Exactly solvable pieces for the spin-1/2 Heisenberg model on the pendant-spin Cairo pentagonal lattice, J = (1, 1, 1, 1)

Spins 1/2 sit on the infinite Cairo pentagonal lattice with one extra site hanging from every site. Its 2D cell has twelve sites (A1, A2, B1 to B4, C1, C2, D1 to D4), and B3(1,0) is B3 shifted by (1,0) cells. Each cell's 16 bonds form four symmetry classes:
class 1, J₁ = 1: A1–B1, A1–B2, A1–B3(1,0), A1–B4, A2–B1(0,1), A2–B2(−1,1), A2–B3, A2–B4 (making a connected net)
class 2, J₂ = 1: B1–B3, B2–B4(0,−1) (making dimers)
class 3, J₃ = 1: A1–C1, A2–C2 (to the pendant sites, making dimers)
class 4, J₄ = 1: B1–D3, B2–D4, B3–D1, B4–D2 (to the pendant sites, making dimers)
H = Σ J Sᵢ·Sⱼ counts each bond once, with ħ = 1. Bound the ground-state energy per site, e.

Decimal bounds are rounded outwards (lower ones down, upper ones up). Gaps and percentages come from the printed numbers.

Let cₖ be the mean of ⟨S·S⟩ over class k. The classes have 2/3, 1/6, 1/6 and 1/3 bonds per site, so e = (2/3)c₁ + (1/6)c₂ + (1/6)c₃ + (1/3)c₄. An operator inequality on a small piece, averaged over its symmetry copies, constrains c₁, c₂, c₃ and c₄ in any state. Minimizing e under such constraints gives a lower bound. A piece's sites are numbered as listed, and a sum of spins shares its letter with its quantum number.

Single bonds allow −3/4 ≤ c₁, c₂, c₃, c₄ ≤ 1/4, so e ≥ −1, with the optimum c = (−3/4, −3/4, −3/4, −3/4).

Stars.
(a) On the two-arm star {B1, B3, D3}, K = S₂+S₃ and T = S₁+K give S₁·K = (1/2)T(T+1) − (1/2)K(K+1) − 3/8, with minimum −1 at (K, T) = (1, 1/2) (next 0 at (0, 1/2), then 1/2 at (1, 3/2)). Its bonds 1–2 (class 2) and 1–3 (class 4) give c₂ + c₄ ≥ −1, which the last optimum's −3/2 violates.
(b) On the three-arm star {A1, B1, B2, C1}, K = S₂+S₃+S₄ and T = S₁+K give S₁·K = (1/2)T(T+1) − (1/2)K(K+1) − 3/8, with minimum −5/4 at (K, T) = (3/2, 1) (next −3/4 at (1/2, 0), then 1/4 at (1/2, 1)). Its bonds 1–2, 1–3 (class 1) and 1–4 (class 3) give 2c₁ + c₃ ≥ −5/4, which the last optimum's −9/4 violates.
(c) The three-arm star {B1, A1, D3, A2(0,−1)} has the levels of (b). Its bonds 1–2, 1–4 (class 1) and 1–3 (class 4) give 2c₁ + c₄ ≥ −5/4, which the last optimum's −9/4 violates.
By (a), (b) and (c), e = (1/6)(c₂ + c₄) + (1/6)(2c₁ + c₃) + (1/6)(2c₁ + c₄) ≥ −1/6 − 5/24 − 5/24 = −7/12, now at c = (−1/4, −1/4, −3/4, −3/4).

Trial states give upper bounds.
Point the spins in a plane, with A1 at 0°, A2 at 90°, B1 at 135°, B2 at 225°, B3 at 315°, B4 at 225°, C1 at 180°, C2 at 270°, D1 at 135°, D2 at 45°, D3 at 315°, D4 at 45°, and turn them by 180° and 180° per cell along the two axes. Then c₁ = (1/4)cos 135°, c₂ = (1/4)cos 180°, c₃ = (1/4)cos 180° and c₄ = (1/4)cos 180°, so e ≤ −0.2845.
Put B1, B2, B3, B4, C1 and C2 down and A1, A2, D1, D2, D3 and D4 up in every cell. Then 8 of 8, 0 of 2, 2 of 2 and 4 of 4 bonds are antiparallel, so c = (−1/4, 1/4, −1/4, −1/4) and e ≤ −1/4 = −0.25.
On each antiparallel bond, with i up and j down, now apply exp(−2iθ SˣᵢSʸⱼ), and write s = sin θ, u = cos θ. These gates commute, and a partner of spin S shortens a site's mean spin by u^(2S). Summing 2S over a site's partners gives m = 5 (A1, A2), 3 (B1, B2, B3, B4) and 1 (C1, C2, D1, D2, D3, D4). With g = uᵐ⁻¹, a gated bond's ⟨S·S⟩ is multiplied by gᵢgⱼ + s(gᵢ + gⱼ), and any other's by u^(2S) for each partner that its ends don't share:
  c₁ = −(1/4)u⁶ − (1/4)su² − (1/4)su⁴
  c₂ = (1/4)u⁶
  c₃ = −(1/4)u⁴ − (1/4)s − (1/4)su⁴
  c₄ = −(1/4)u² − (1/4)s − (1/4)su²
At s = 0.37, c ≈ (−0.3095, 0.1607, −0.3476, −0.3881) and e ≤ −0.3668.
Or isolate the bonds {A1, C1}, {A2, C2}, {B1, D3}, {B2, D4}, {B3, D1} and {B4, D2}, repeated in every cell. Rotation-averaged ground states make all other bonds vanish. So e ≤ (−6 × 3/4)/12 = −3/8 = −0.375.

Each row keeps the pieces above it, except in the last column. Gaps run from the exact fractions above to the −3/8 of the product of pieces, relative to its magnitude.
pieces added | inequalities kept for these pieces (the strongest for each left side) | e ≥ | gap | e ≥ from these and single bonds
single bonds | 8 | −1.0000 | 167% | −1.0000
stars | 12 | −0.5834 | 56% | −0.5834
Of the inequalities kept in all rows together, nine aren't printed above, as no bound in the table needs them.

So −0.5834 ≤ e ≤ −0.3750. The product of pieces, with c = (0, 0, −3/4, −3/4), leaves slack 1/4 in (a), 1/2 in (b) and 1/2 in (c). Multiplied by 1/6, 1/6 and 1/6, that is 20%, 40% and 40% of the gap of 5/24. With e ≤ −3/8, the inequalities above force c₁ ≤ 0.063.

Varying J₄ alone also uses:
  2c₁ + c₂ ≥ −5/4, from equal weights on the three-arm star {B1, A1, B3, A2(0,−1)}
  c₁ + c₂ + c₄ ≥ −5/4, from equal weights on the three-arm star {B1, A1, B3, D3}
  3c₁ + c₃ ≥ −3/2, from equal weights on the four-arm star {A1, B1, B2, B4, C1}
The bound is then a broken line:
J₄ | optimal c | e ≥
0 to 1/2 | (−1/4, −3/4, −3/4, −1/4) | −5/12 − (1/12)J₄
1/2 to 2 | (−1/4, −1/4, −3/4, −3/4) | −1/3 − (1/4)J₄